How many s, p and d electrons does Ag⁴²⁺ have?

Ag⁴²⁺ (boron-like silver) has 5 electrons and a fixed nucleus, with H = Σᵢ(−½∇ᵢ² − 47/rᵢ) + W (continuum, nonrelativistic, atomic units), where W sums 1/rᵢⱼ over 10 pairs. Let n count the electrons with orbital angular momentum l. Bound ⟨n⟩ in an exact ground state, of energy E.

Bounds are rounded outwards (lower ones down, upper ones up). The gap and percentages come from the printed numbers.

The Hartree–Fock determinant 1s² 2s² 2p ²P° gives E ≤ −2929.3. So for any number t, a lower bound L on H + tn gives, in the ground state, t⟨n⟩ ≥ L − E ≥ L + 2929.3. Smearing the 5 electrons to Gaussians of width s lowers their repulsion, and their difference from a screening charge (charges q shaped like exp(−r²/a²)) has a positive Coulomb energy. Dropping that square gives Onsager's inequality W ≥ Σᵢu(rᵢ) − D, with u(r) = maxₛ[Σq erf(r/√(a² + s²))/r − 1/(√(2π)s)] and D = ΣΣqq′/√(π(a² + a′²)). That leaves independent electrons, whose lowest levels we add up. At t = 0, (q, a) = (1.87, 0.036), (3.03, 0.12) gives D ≤ 120.31 (the unrounded sum of self-energies near 38.8, 30.5 and a cross term near 51.0). At a few radii, with one term for each Gaussian and the smeared electron's self-energy last, adding the terms as rounded:

r | best s | u(r) | screened charge 47 − ru
0.02 | 0.027 | 44.0 + 27.6 − 14.8 = 56.8 | 45.9
0.05 | 0.038 | 30.8 + 25.8 − 10.5 = 46.1 | 44.7
0.1 | 0.063 | 17.7 + 21.3 − 6.3 = 32.7 | 43.7
0.2 | 0.12 | 9.1 + 13.7 − 3.3 = 19.5 | 43.1

Lower bounds on the filled levels of −½∇² − 47/r + u are 1s² −1052.05, 2s² −246.65, 2p −243.05, so E ≥ −2840.45 − 120.31 ≥ −2960.8. That gap, 31.5 or 1.1% of the upper bound's size, gets divided by t, so t can't be small, while a large t distorts the atom.

The term tn shifts every level of one l by t, so t > 0 bounds the count from below and t < 0 from above. Each time the screening is refitted and the levels are refilled. An l that the determinant leaves empty is only lowered. The table has the best t of a round series, and, if that gives information, a smaller and a larger one.

l | t | L | count
s | 300 | −2353.3 | ≥ 1.92
s | 700 | −1553.3 | ≥ 1.96
s | 1500 | −1323.1 | ≥ 1.07
s | −70 | −3240.8 | ≤ 4.45
s | −150 | −3573.1 | ≤ 4.30
s | −300 | −4323.1 | ≤ 4.65
p | 70 | −2890.8 | ≥ 0.55
p | 150 | −2823.1 | ≥ 0.70
p | 300 | −2823.1 | ≥ 0.35
p | −300 | −3853.3 | ≤ 3.08
p | −700 | −5053.3 | ≤ 3.04
p | −1500 | −8823.1 | ≤ 3.93
d | −50 | −2960.8 | ≤ 0.63
d | −100 | −2960.8 | ≤ 0.32
d | −200 | −3129.6 | ≤ 1.01

With the s levels raised by 700, (q, a) = (1.97, 0.037), (2.95, 0.11) gives D ≤ 129.92 and, per electron, the lower bounds 1s² −349.13, 2p³ −241.70, so H + tn ≥ −1423.36 − 129.92 ≥ −1553.3. Compared with t = 0, the filling has 2 more in 2p, with 2 fewer in 2s. Hence the s count is ≥ (−1553.3 + 2929.3)/700 ≥ 1.96.

With the p levels raised by 150, (q, a) = (2.09, 0.039), (2.73, 0.17) gives D ≤ 99.09 and, per electron, the lower bounds 1s² −1058.38, 2s² −249.77, 3s −107.70, so H + tn ≥ −2724.00 − 99.09 ≥ −2823.1. Compared with t = 0, the filling has 1 more in 3s, with 1 fewer in 2p. Hence the p count is ≥ (−2823.1 + 2929.3)/150 ≥ 0.70.

With the p levels lowered by 700, (q, a) = (1.97, 0.037), (2.95, 0.11) gives D ≤ 129.92 and, per electron, the lower bounds 1s² −1049.13, 2p³ −941.70, so H + tn ≥ −4923.36 − 129.92 ≥ −5053.3. Compared with t = 0, the filling has 2 more in 2p, with 2 fewer in 2s. Hence the p count is ≤ (−5053.3 + 2929.3)/(−700) ≤ 3.04.

Taking the best rows, and that each count lies between 0 and 5:

l | determinant | certified
s | 2 + 2 | 1.96 to 4.30
p | 1 | 0.70 to 3.04
d | 0 | 0.00 to 0.32

The lower bounds account for 2.66 of the 5 electrons, or 53%. The table shows a positive mean count for s and p, and leaves that open for d.